Interstitial ordering on the pyrochlore lattice, with V₁, V₂, V₃ and V₃′

The infinite pyrochlore lattice has sites (0,0,0), (1,1,0), (1,0,1), (0,1,1), repeated with periods (2,2,0), (2,0,2) and (0,2,2), with metric R² = x² + y² + z². Each site has an occupation n = 0 or 1, and H = Σ V nᵢnⱼ, counting each pair once, with couplings labelled by symmetry class. The particles model guest atoms in the octahedral sites of a spinel framework, ignoring any lower symmetry of the host.

class | R² | example | pairs per site
1 | 2 | (0,0,0) to (1,1,0) | 3
2 | 6 | (0,0,0) to (2,−1,1) | 6
3 | 8 | (0,0,0) to (−2,2,0), no site at its midpoint | 3
3′ | 8 | (0,0,0) to (2,2,0), a site at its midpoint | 3

Bound the least energy per site E₀ at each filling θ from 0 to 1/2, for (V₁, V₂, V₃, V₃′) = (3, −1, 1, 1), (−10, 3, 1, 2) and (12, 7, −7, 2).

With spatial averages θ = ⟨n⟩ and P = ⟨nᵢnⱼ⟩, the energy per site is E = 3V₁P₁ + 6V₂P₂ + 3V₃P₃ + 3V₃′P₃′. An inequality that holds in every state of a small cluster can be averaged over all the cluster's symmetry images. That makes it a linear constraint on these moments in any configuration, periodic or not. Below, a, b, c, … are the values on a cluster's sites, in order, and brackets give the classes of their pairs. Coexisting domains of two structures attain the chord between their points (θ, E). Kanamori's method proves a chord to be E₀ by writing E minus the chord as a sum of nonnegative terms.

For (3, −1, 1, 1), E = 9P₁ − 6P₂ + 3P₃ + 3P₃′. A search of periodic cells suggests these structures, with moments (θ, P₁, P₂, P₃, P₃′):
I: the empty lattice; (0, 0, 0, 0, 0); E = 0
II: particles only at (0,0,0), (3,2,1), (1,3,2), (2,1,3), with periods (4,0,0), (0,4,0), (0,0,4) (16-site cell); (1/4, 0, 1/8, 0, 0); E = −3/4
III: particles only where 2x + y ≡ 0, 1 mod 4 (8-site cell); (1/2, 1/6, 1/3, 1/6, 1/6); E = 1/2

On the triangle a (0,0,0), b (1,1,0), c (2,−1,1) [ab in class 1; ac, bc in 2], the integer N = a+b−c has ⟨N⟩ = θ and ⟨N²⟩ = 3θ + 2P₁ − 4P₂, so N(N−1) ≥ 0 gives L₁ = θ + P₁ − 2P₂ ≥ 0.
Chord I–II is exact, as E + 3θ = 3L₁ + 6P₁ + 3P₃ + 3P₃′ ≥ 0.
On the regular tetrahedron a (0,0,0), b (2,2,0), c (2,0,2), d (0,2,2) [bc, bd, cd in 3; ab, ac, ad in 3′], N = a+b+c+d has ⟨N⟩ = 4θ and ⟨N²⟩ = 4θ + 6P₃ + 6P₃′, so (N−1)(N−2) ≥ 0 gives L₂ = 1 − 4θ + 3P₃ + 3P₃′ ≥ 0.
On the regular tetrahedron a (0,0,0), b (1,1,0), c (1,0,1), d (0,1,1) [all pairs in class 1], N = a+b+c+d has ⟨N⟩ = 4θ and ⟨N²⟩ = 4θ + 12P₁, so (N−1)(N−2) ≥ 0 gives L₃ = 1 − 4θ + 6P₁ ≥ 0.
Chord II–III is exact, as E − (5θ − 2) = 3L₁ + L₂ + L₃ ≥ 0.

So at chemical potential μ the ground state has θ = 1/4 for −3 < μ < 5. A linear program at fixed θ also bounds E₀, starting from the range that the one-site moment leaves each term alone (Fréchet's inequalities). The table gives its bound at the θ of II and III as larger clusters are admitted, and the worst gap there, relative to the 7/4 by which III beats a random arrangement with the same θ, which has E = 9/4.

θ | 1/4 | 1/2 | gap
each term alone (Fréchet) | −3/2 | −3 | 200%
plus L on ≤ 3 sites | −3/4 | −3/2 | 114%
plus L on ≤ 4 sites | −3/4 | 1/2 | 0

For (−10, 3, 1, 2), E = −30P₁ + 18P₂ + 3P₃ + 6P₃′. The candidates are:
I: θ = 0, E = 0
IV: particles only at (0,0,0), (3,3,0), (3,0,3), (0,3,3), with periods (4,0,0), (0,4,0), (0,0,4) (16-site cell); (1/4, 1/8, 0, 0, 0); E = −15/4
V: particles only where y ≡ 0, 3 mod 4 (8-site cell); (1/2, 1/3, 1/6, 1/6, 1/6); E = −11/2

On (−1,−1,0), (0,0,0), (1,0,1) [ab, bc in 1; ac in 2], (a−b+c)(a−b+c−1) ≥ 0 gives L₄ = θ − 2P₁ + P₂ ≥ 0.
Chord I–IV is exact, as E + 15θ = 15L₄ + 3P₂ + 3P₃ + 6P₃′ ≥ 0.
On a (1,1,0), b (2,2,0), c (1,0,1), d (3,2,1), e (2,0,2) [ab, ac, bd, ce in 1; ad, ae, bc, de in 2; be, cd in 3], N = a−b−c+d+e has ⟨N⟩ = θ and ⟨N²⟩ = 5θ − 8P₁ + 8P₂ − 4P₃, so N(N−1) ≥ 0 gives L₅ = θ − 2P₁ + 2P₂ − P₃ ≥ 0.
Chord IV–V is exact, as E − (−7θ − 2) = 2L₂ + 12L₄ + 3L₅ ≥ 0.
So θ = 1/4 for −15 < μ < −7. At θ = 1/2 the linear program's bound, with Fréchet's inequalities always kept, drops from −11/2 to −15/2 without L₂, −17/2 without L₄ and −13/2 without L₅. No other single L matters there.

For (12, 7, −7, 2), E = 36P₁ + 42P₂ − 21P₃ + 6P₃′. The candidates are:
I: θ = 0, E = 0
VI: particles only where x + y − z ≡ 2 mod 8 (8-site cell); (1/8, 0, 0, 1/8, 0); E = −21/8
VII: particles only where x − y + z ≡ 2 mod 4 (4-site cell); (1/4, 0, 0, 1/4, 1/4); E = −15/4
VIII: particles only at (1,1,0), (0,1,1), (0,5,1), with periods (2,0,2), (0,2,2), (2,2,−4) (8-site cell); (3/8, 1/12, 1/12, 3/8, 1/4); E = 1/8
IX: particles only where z ≡ 1 mod 2 (4-site cell); (1/2, 1/6, 1/6, 1/2, 1/2); E = 11/2

Chord I–VI is exact, as E + 21θ = 21L₅ + 78P₁ + 6P₃′ ≥ 0.
On (0,0,0), (−2,2,0) [in class 3], L₆ = ⟨b(1−a)⟩ = θ − P₃ ≥ 0.
On a (2,1,−1), b (1,2,−1), c (0,0,0), d (1,1,0), e (2,2,0), f (2,−1,1), g (1,0,1), k (0,1,1), l (−1,2,1), m (1,−1,2), o (2,0,2), p (−1,1,2), r (0,2,2), add these lines, whose means follow the arrows:
  −6(c + d + g + k) → −24θ
  6(ab + cd + cg + ck + dg + dk + fm + gk + lp) + 3(ae + be + fo + lr + mo + pr) → 72P₁
  6(ag + bk + df + dl + gp + km) + 3(ac + bc + cf + cl + cm + cp + do + dr + eg + ek + gr + ko) → 72P₂
  −2(eo + er + or) − 6(af + bl + mp) → −24P₃
  3(ak + bg + dm + dp + fk + gl) + 2(ce + co + cr) → 24P₃′
Over 2¹³ states the least sum is −6, so L₇ = 1 − 4θ + 12P₁ + 12P₂ − 4P₃ + 4P₃′ ≥ 0.
Chord VI–VII is exact, as E − (−9θ − 3/2) = 15L₆ + (3/2)L₇ + 18P₁ + 24P₂ ≥ 0.
On the sites of L₇, add:
  −2(e + o + r) − 3(a + b + f + l + m + p) − 12(c + d + g + k) → −72θ
  6(ab + cd + cg + ck + dg + dk + fm + gk + lp) + 3(ad + ae + bd + be + fg + fo + gm + kl + kp + lr + mo + pr) + 2(de + go + kr) → 96P₁
  3(ac + ag + bc + bk + cf + cl + cm + cp + df + dl + gp + km) + 2(do + dr + eg + ek + gr + ko) → 48P₂
  −2(eo + er + or) − 6(af + bl + mp) → −24P₃
  3(ak + bg + dm + dp + fk + gl) + 2(ce + co + cr) → 24P₃′
Over 2¹³ states the least sum is −18, so L₈ = 3 − 12θ + 16P₁ + 8P₂ − 4P₃ + 4P₃′ ≥ 0.
Chord VII–VIII is exact, as E − (31θ − 23/2) = 7L₃ + 15L₅ + (3/2)L₈ ≥ 0.
On the sites of L₇, add:
  −4(e + o + r) − 6(a + b + f + l + m + p) − 18(c + d + g + k) → −120θ
  6(ab + cd + cg + ck + dg + dk + fm + gk + lp) + 3(ad + ae + bd + be + fg + fo + gm + kl + kp + lr + mo + pr) + 2(de + go + kr) → 96P₁
  3(ac + ag + bc + bk + cf + cl + cm + cp + df + dl + gp + km) + 2(do + dr + eg + ek + gr + ko) → 48P₂
  −2(eo + er + or) − 6(af + bl + mp) → −24P₃
  3(ak + bg + dm + dp + fk + gl) + 2(ce + co + cr) → 24P₃′
Over 2¹³ states the least sum is −36, so L₉ = 3 − 10θ + 8P₁ + 4P₂ − 2P₃ + 2P₃′ ≥ 0.
Chord VIII–IX is exact, as E − (43θ − 16) = 7L₃ + 15L₅ + 3L₉ ≥ 0.
So θ = 1/8 for −21 < μ < −9, θ = 1/4 for −9 < μ < 31 and θ = 3/8 for 31 < μ < 43. At θ = 1/2 the linear program's bound drops from 11/2 to 3/2 without L₅ and 4 without L₉. No other single L matters there.

The searches whose results were kept took 0.6 s, with candidate clusters and inequalities already listed.